Counting the levels of a power plus a logarithm

In the continuum in three dimensions, H = −∇² + V(r) (ħ = 1, mass ½), with V(r) = ln r − 15/r. For E = 0.6, −0.8 and −4, limit the number N(ℓ) of levels below E with angular momentum ℓ, and the total Σ(2ℓ + 1)N(ℓ).

Limits and their constants are rounded outwards to the digits shown (lower ones down, upper ones up), before being turned into whole counts. The tables' limits and the percentages come from the printed numbers.

In t = ln r, N(ℓ) counts the levels of −d²/dt² − q below −λ², where λ = ℓ + ½ and q = r²(E − V). At E = 0.6, q = 15r + 0.6r² − r² ln r, which peaks at r ≈ 5.0 and vanishes at 9.24. As q ≤ 49.77 ≤ 7.5², only ℓ ≤ 6 can count (Hardy). Each nodal interval needs its own share of ∫q₊^p dt, where q₊ = max(q, 0) (Bargmann for p = 1, otherwise Glaser–Martin–Grosse–Thirring):
∫q₊ dt ≈ 90.637, times 1/2, gives N ≤ 45.32/λ
∫q₊² dt ≈ 2978.6, times 3/16, gives N ≤ 558.5/λ³
∫q₊⁴ dt ≈ 5035900, times 945/8192, gives N ≤ 581000/λ⁷
∫√q₊ dt ≈ 20.525, times 2/π, gives N ≤ 13.07, as V is monotonic (Calogero–Cohn)
Solvable wells in t, with y ∝ r^b, give both limits. Morse's c + A(2y − y²) has ⌈(√A − √(λ² − c))/|b| − ½⌉ levels. A negative count means none. Interval arithmetic proves:
(a) Aimed at ℓ = 0, y = (r/5)^(5/4) allows q ≥ 49(2y − y²), so N ≥ ⌈5.100 − 4λ/5⌉.
(b) Aimed at ℓ = 0, y = r/5 allows q ≤ 51(2y − y²), so N ≤ ⌈6.642 − λ⌉.
The table has the three integral limits that depend on λ, which are to be rounded down, and the lettered ones, which are to be rounded up. Then come the range that all the limits prove, Calogero and Cohn's included, and the true N from a validated node count.
ℓ | p=1 | p=2 | p=4 | (a) | (b) | proved | N
0 | 90.7 | 4470 | 74400000 | 4.70 | 6.15 | 5–7 | 6
1 | 30.3 | 166 | 34100 | 3.90 | 5.15 | 4–6 | 5
2 | 18.2 | 35.8 | 952 | 3.10 | 4.15 | 4–5 | 4
3 | 12.95 | 13.1 | 90.4 | 2.30 | 3.15 | 3–4 | 3
4 | 10.1 | 6.13 | 15.6 | 1.50 | 2.15 | 2–3 | 2
5 | 8.24 | 3.36 | 3.82 | 0.70 | 1.15 | 1–2 | 1
6 | 6.98 | 2.04 | 1.19 | −0.10 | 0.15 | 0–1 | 0
The total, 91, is bracketed by 5 + 12 + 20 + 21 + 18 + 11 = 87 and 7 + 18 + 25 + 28 + 27 + 22 + 13 = 140. For ℓ ≤ 6, Bargmann alone allows 610, and all the integrals 301. Numerically, as λ rises from ½, N drops at λ ≈ 1.054, 2.109, 3.187, 4.280, 5.384 and 6.496. These have Σλ ≈ 22.510 and Σλ³ ≈ 551.51, which are 50% and 99% of their Lieb–Thirring limits, 45.32 and 558.5.

At E = −0.8, q = 15r − 0.8r² − r² ln r, which peaks at r ≈ 3.1 and vanishes at 5.85. As q ≤ 27.94 ≤ 5.5², only ℓ ≤ 4 can count. The integrals are about 52.391, 968.72, 516640 and 15.760, so N ≤ 26.20/λ, 181.7/λ³, 59600/λ⁷ and 10.04.
(a) Aimed at ℓ = 0, y = (r/3.1)^(5/4) allows q ≥ −0.07 + 28(2y − y²), so N ≥ ⌈3.733 − 4√(λ² + 0.07)/5⌉.
(b) Aimed at ℓ = 0, y = r/3.1 allows q ≤ 28(2y − y²), so N ≤ ⌈4.792 − λ⌉.
ℓ | p=1 | p=2 | p=4 | (a) | (b) | proved | N
0 | 52.4 | 1460 | 7630000 | 3.28 | 4.30 | 4–5 | 5
1 | 17.5 | 53.9 | 3490 | 2.51 | 3.30 | 3–4 | 4
2 | 10.5 | 11.7 | 97.7 | 1.72 | 2.30 | 2–3 | 3
3 | 7.49 | 4.24 | 9.27 | 0.92 | 1.30 | 1–2 | 2
4 | 5.83 | 1.994 | 1.60 | 0.12 | 0.30 | 1 | 1
The total, 55, is bracketed by 4 + 9 + 10 + 7 + 9 = 39 and 5 + 12 + 15 + 14 + 9 = 55.

At E = −4, q = 15r − 4r² − r² ln r, which peaks at r ≈ 1.5 and vanishes at 2.95. As q ≤ 12.6 ≤ 4.5², only ℓ ≤ 3 can count. The integrals are about 24.313, 203.19, 22038 and 10.838, so N ≤ 12.16/λ, 38.10/λ³, 2543/λ⁷ and 6.90.
(a) Aimed at ℓ = 2, y = (r/1.5)^(5/4) allows q ≥ −0.42 + 13(2y − y²), so N ≥ ⌈2.384 − 4√(λ² + 0.42)/5⌉.
(b) Aimed at ℓ = 0, y = (r/1.6)^(5/4) allows q ≥ 12(2y − y²), so N ≥ ⌈2.271 − 4λ/5⌉.
(c) Aimed at ℓ = 0, y = r/1.5 allows q ≤ 13(2y − y²), so N ≤ ⌈3.106 − λ⌉.
ℓ | p=1 | p=2 | p=4 | (a) | (b) | (c) | proved | N
0 | 24.4 | 305 | 326000 | 1.72 | 1.87 | 2.61 | 2–3 | 3
1 | 8.11 | 11.3 | 149 | 1.07 | 1.07 | 1.61 | 2 | 2
2 | 4.87 | 2.44 | 4.17 | 0.31 | 0.27 | 0.61 | 1 | 1
3 | 3.48 | 0.89 | 0.40 | −0.47 | −0.53 | −0.39 | 0 | 0
The total, 14, is bracketed by 2 + 6 + 5 = 13 and 3 + 6 + 5 = 14.